Choosing moments to bound the energy of a seven-site cluster with 11 bonds in the Hubbard model

The seven sites have one orbital each, and the 11 bonds are 1–2–3–4–5–6, 1–3, 1–5, 1–7, 2–5, 2–7 and 3–7. The Hamiltonian is H = −t Σ hᵢⱼ + U Σ nᵢ↑nᵢ↓, where hᵢⱼ = Σσ (c†ᵢσ cⱼσ + h.c.) hops along a bond. Here t = −1 and U = 8, so energies are in units of |t|.

E₀ is the lowest energy of this finite lattice model with four electrons. Which of 11 families of constraints raise a lower bound on it most cheaply?

Bounds are rounded outwards (lower ones down, upper ones up), and in the table of candidates, shares between 1.5% and 2% are rounded down. Unless stated otherwise, gaps and percentages come from the printed numbers.

The one-electron levels are −2.328, −1.218, −1, −0.477, 0.375, 1.116 and 3.533, so four free electrons close a shell below a gap of 0.218, at a total of −7.09. With the interaction, the best determinant found, with Sᶻ = 1, gives E₀ ≤ −5.1613, and a Lanczos vector of spin 1 over 441 determinants gives E₀ ≤ −5.6204. Their difference, 0.4591, serves as the correlation energy.

A ground state makes the matrix ⟨A†B⟩ positive semidefinite for A, B in any list of operators, and has ⟨A†(Σnᵢ − 4)⟩ = 0, so the least ⟨H⟩ under these conditions is a lower bound. The first list has 1, cᵢσ, nᵢ, nᵢ↑nᵢ↓, cᵢ↑cᵢ↓, the spins Sᵢ and their adjoints. Averaging over spin rotations and the symmetry (1↔2) leaves 123 unknown moments, and the bound is −7.0903. No state has the optimal moments found. They make site 7 empty, single and double with probabilities p₀ = 0.000, p₁ = 1.000 and p₂ = 0.000, for which Cauchy–Schwarz limits √(⟨h₁₇⟩² + ⟨h₂₇⟩² + ⟨h₃₇⟩²) to √(8p₁)(√p₀ + √p₂) = 0.00, yet they have √(0.613² + 0.613² + 1.348²) = 1.60.

At site 7 the equations of motion are
  [c₇↑, H] = c₁↑ + c₂↑ + c₃↑ + 8n₇↓c₇↑,
  [n₇↓c₇↑, H] = 8n₇↓c₇↑ + (n₇↓c₁↑ − S⁻₇c₁↓ + c†₁↓c₇↑c₇↓) + (n₇↓c₂↑ − S⁻₇c₂↓ + c†₂↓c₇↑c₇↓) + (n₇↓c₃↑ − S⁻₇c₃↓ + c†₃↓c₇↑c₇↓).
They suggest some of these 11 candidates, each taken together with adjoints, spin-rotated images and i ↔ j:
- Hubbard operators: nᵢ↓cᵢ↑ on the 7 sites
- hops: Σσ c†ᵢσ cⱼσ on the 11 bonds
- spin-flip hops: c†ᵢ↑cⱼ↓ on the 11 bonds
- spin-dressed electrons: Sᶻᵢcⱼ↑ + S⁻ᵢcⱼ↓ on the 11 bonds
- charge-dressed electrons: nᵢcⱼ↑ on the 11 bonds
- pair-dressed holes: c†ⱼ↓cᵢ↑cᵢ↓ on the 11 bonds
- spin-3/2 operators: S⁺ᵢcⱼ↓ on the 11 bonds
- spin twists: Sᵢ×Sⱼ on the 11 bonds
- distant spin dressings: Sᶻᵢcₖ↑ + S⁻ᵢcₖ↓ on the 8 pairs i, k two bonds apart
- distant pair dressings: c†ₖ↓cᵢ↑cᵢ↓ on the 8 pairs i, k two bonds apart
- two-site density matrices: ρ ⪰ 0 on the 11 bonds

Each round tries every candidate left. The table gives the share of the remaining gap that it closes, and in brackets the moments that it adds. Of those that close at least 2% and a third of the round's largest share, the best per added moment is kept. A row ends when its family is kept. We stop after six rounds. Figures for sets whose bounds aren't printed use unrounded values.

candidate | round 1 | round 2 | round 3 | round 4 | round 5 | round 6
Hubbard operators | 50% (47)
hops | 7% (151) | 2% (136) | 7% (118) | 12% (97)
spin-flip hops | 2% (115) | 0% (100) | 1.7% (75) | 0.3% (65) | 0.1% (24) | 0.2% (24)
spin-dressed electrons | 0% (201) | 75% (230)
charge-dressed electrons | 9% (192) | 47% (221) | 37% (329) | 34% (394) | 32% (361)
pair-dressed holes | 42% (179) | 15% (231) | 18% (333) | 17% (403) | 24% (369) | 23% (494)
spin-3/2 operators | 0% (174) | 0% (158) | 9% (46) | 4% (10) | 4% (10) | 1% (10)
spin twists | 0% (30) | 0% (30) | 0% (30) | 0% (30) | 0% (30) | 0% (30)
distant spin dressings | 0% (133) | 24% (161) | 37% (268)
distant pair dressings | 12% (120) | 5% (160) | 6% (273) | 10% (320) | 13% (315) | 14% (421)
two-site density matrices | 19% (23) | 20% (0) | 12% (0) | 7% (0) | 5% (0) | 2% (0)

round | added | moments | largest block | seconds for the kept set | E₀ ≥ | gap/correlation energy
1 | Hubbard operators | 170 | 12 | 0.04 | −6.3498 | 159%
2 | spin-dressed electrons | 400 | 27 | 0.1 | −5.8036 | 40%
3 | distant spin dressings | 668 | 39 | 0.4 | −5.7352 | 25%
4 | hops | 765 | 39 | 0.6 | −5.7210 | 22%
5 | charge-dressed electrons | 1126 | 54 | 1.7 | −5.6885 | 15%
6 | pair-dressed holes | 1620 | 69 | 2.4 | −5.6730 | 11%

The spin-dressed electrons work together with the Hubbard operators: they raise the bound by under 0.001 in round 1, but by 0.5462 in round 2. Once the spin-dressed electrons are in, the gain from charge-dressed electrons falls from 0.343 to 0.069. Leaving one family out of the final set multiplies its gap by 2.2 (Hubbard operators), 3.9 (spin-dressed electrons), 1.76 (distant spin dressings), 1.09 (hops), 1.46 (charge-dressed electrons) and 1.29 (pair-dressed holes).

Here are some uncertified moments of the optima found, beside the symmetry-averaged trial state's. Spin correlations are left out where the energy needn't fix them yet.

moment | round 1 | round 2 | round 6 | trial state
⟨n₁⟩ | 0.776 | 0.716 | 0.714 | 0.721
⟨n₃⟩ | 0.631 | 0.590 | 0.572 | 0.565
⟨n₄⟩ | 0.432 | 0.459 | 0.438 | 0.433
⟨n₅⟩ | 0.549 | 0.570 | 0.573 | 0.573
⟨n₆⟩ | 0.174 | 0.246 | 0.281 | 0.279
⟨n₇⟩ | 0.662 | 0.703 | 0.707 | 0.707
⟨n₁↑n₁↓⟩ | 0.003 | 0.005 | 0.005 | 0.006
⟨n₃↑n₃↓⟩ | 0.003 | 0.007 | 0.006 | 0.007
⟨n₄↑n₄↓⟩ | 0.002 | 0.006 | 0.007 | 0.008
⟨n₅↑n₅↓⟩ | 0.002 | 0.016 | 0.017 | 0.019
⟨n₆↑n₆↓⟩ | 0.0002 | 0.001 | 0.001 | 0.001
⟨n₇↑n₇↓⟩ | 0.0002 | 0.001 | 0.0003 | 0.0001
⟨h₁₂⟩ | −0.670 | −0.508 | −0.528 | −0.558
⟨h₁₃⟩ | −0.255 | −0.317 | −0.319 | −0.320
⟨h₁₅⟩ | −0.688 | −0.565 | −0.529 | −0.512
⟨h₁₇⟩ | −0.424 | −0.455 | −0.453 | −0.449
⟨h₃₄⟩ | −0.999 | −0.852 | −0.810 | −0.794
⟨h₃₇⟩ | −0.766 | −0.593 | −0.555 | −0.539
⟨h₄₅⟩ | −0.690 | −0.786 | −0.794 | −0.803
⟨S₁·S₂⟩ | – | 0.082 | 0.086 | 0.105
⟨S₁·S₃⟩ | – | 0.038 | 0.050 | 0.060
⟨S₁·S₅⟩ | – | −0.084 | −0.079 | −0.084
⟨S₁·S₇⟩ | – | 0.085 | 0.085 | 0.102
⟨S₃·S₄⟩ | – | −0.099 | −0.086 | −0.087
⟨S₃·S₇⟩ | – | 0.042 | 0.033 | 0.052

With the multipliers checked in interval arithmetic, the families kept give −5.6730 ≤ E₀ ≤ −5.6204. For other values of U, here is the bracket with the first list and Hubbard operators, and the share of it that one more family closes.

U | −8 | −2 | 1 | 2 | 4 | 16
E₀ ≤ | −18.322 | −8.997 | −6.517 | −6.256 | −5.925 | −5.412
E₀ ≥ | −18.989 | −9.366 | −6.717 | −6.580 | −6.444 | −6.285
hops | 0% | 0% | 3% | 3% | 3% | 1%
spin-flip hops | 0% | 0% | 0% | 0.1% | 0.1% | 0%
spin-dressed electrons | 30% | 42% | 66% | 70% | 73% | 75%
charge-dressed electrons | 64% | 52% | 32% | 36% | 42% | 49%
pair-dressed holes | 28% | 24% | 30% | 30% | 24% | 7%
spin-3/2 operators | 0% | 0% | 0% | 0% | 0% | 0%
spin twists | 0% | 0% | 0% | 0% | 0% | 0%
distant spin dressings | 2% | 6% | 23% | 27% | 26% | 20%
distant pair dressings | 4% | 8% | 7% | 8% | 8% | 2%
two-site density matrices | 35% | 30% | 19% | 19% | 21% | 17%